An electron in an orthorhombic nanocrystal with 14 facets

In nm, the crystal is cut out by x ≤ 3, x + y ≤ 4, x + z ≤ 7 and y + z ≤ 6, with their images under all sign changes. Bound the lowest eigenvalue λ of the continuum −∇² with hard walls, and the confinement energy 38.1λ/m meV for an effective mass of m = 0.067 electron masses.

Bounds are rounded outwards (lower ones down, upper ones up). Gaps, percentages and energies in meV come from the printed bounds.

facet | copies | corners | area | distance from (0, 0, 0) | copies×area/distance
x = 3 | 2 | (3, −1, −4), (3, 1, −4), (3, 1, 4), (3, −1, 4) | 16 | 3 | 32/3
x + y = 4 | 4 | (3, 1, −4), (5/2, 3/2, −9/2), (0, 4, −2), (0, 4, 2), (5/2, 3/2, 9/2), (3, 1, 4) | 41√2/2 | 2√2 | 41
x + z = 7 | 4 | (5/2, −3/2, 9/2), (3, −1, 4), (3, 1, 4), (5/2, 3/2, 9/2), (1, 0, 6) | 7√2/2 | 7√2/2 | 4
y + z = 6 | 4 | (−5/2, 3/2, 9/2), (−1, 0, 6), (1, 0, 6), (5/2, 3/2, 9/2), (0, 4, 2) | 23√2/2 | 3√2 | 46/3

The volume is 32 + 328/3 + 98/3 + 92 = 266, and a ball of that volume has a lower level (Faber–Krahn), so λ ≥ 0.6200. A trial state that is constant on scaled copies of the surface gives λ ≤ π²Σ(area/distance)/(3×volume) ≈ π²×71.000/(3×266.00), at most 0.8782.

The section at height z or −z has the area S = 30 for 0 ≤ z ≤ 2, 22 + 8z − 2z² for 2 ≤ z ≤ 4, 6 + 20z − 4z² for 4 ≤ z ≤ 9/2 and 168 − 52z + 4z² for 9/2 ≤ z ≤ 6. By Faber–Krahn in the plane it costs at least V = (2.4048255…)²π/S, so the lowest level of −f″ + Vf is a lower bound. With each slab's least V, integrate −f″ + Vf = 0.7f downwards from f(6) = 0:

down to z | largest S | V ≥ | −f′/f
5.6 | 2.240 | 8.11 | 3.42
5.2 | 5.760 | 3.15 | 1.94
4.8 | 10.56 | 1.72 | 1.34
4.4 | 16.56 | 1.09 | 0.979
4 | 22.00 | 0.825 | 0.740
3.6 | 24.88 | 0.730 | 0.581
3.2 | 27.12 | 0.669 | 0.461
2.8 | 28.72 | 0.632 | 0.366
2.4 | 29.68 | 0.612 | 0.288
2 | 30.00 | 0.605 | 0.224
1.6 | 30.00 | 0.605 | 0.171
1.2 | 30.00 | 0.605 | 0.124
0.8 | 30.00 | 0.605 | 0.082
0.4 | 30.00 | 0.605 | 0.042
0 | 30.00 | 0.605 | 0.0037

With no node and f still growing at the middle, λ ≥ 0.7. Among states even under x → −x, y → −y and z → −z, Liu's Crouzeix–Raviart bound (10893 faces) puts the first two levels above 0.712 and 1.43. Given the second, Lehmann–Goerisch turns each Ritz upper bound into a lower one, here with polynomials on 82 tetrahedra:

degree | functions | lower | upper | gap/upper | time
2 | 108 | 0.742 | 0.766 | 3.1% | 20 ms
3 | 364 | 0.75363 | 0.75438 | 0.099% | 50 ms
4 | 864 | 0.75397 | 0.75411 | 0.019% | 0.1 s
6 | 2924 | 0.754042 | 0.754061 | 0.0025% | 0.8 s

With 0.754042 ≤ λ ≤ 0.754061, the energy is 428.791 to 428.802 meV, of which Faber–Krahn proves 82% and the slices 93%. The lowest level that is odd under x → −x lies in [1.7736, 1.7752], by the same method, so it is 579.76 to 580.69 meV higher. The lowest level that is odd under y → −y lies in [1.69947, 1.70010], by the same method, so it is 537.61 to 537.99 meV higher. The lowest level that is odd under z → −z lies in [1.09271, 1.09300], by the same method, so it is 192.57 to 192.76 meV higher.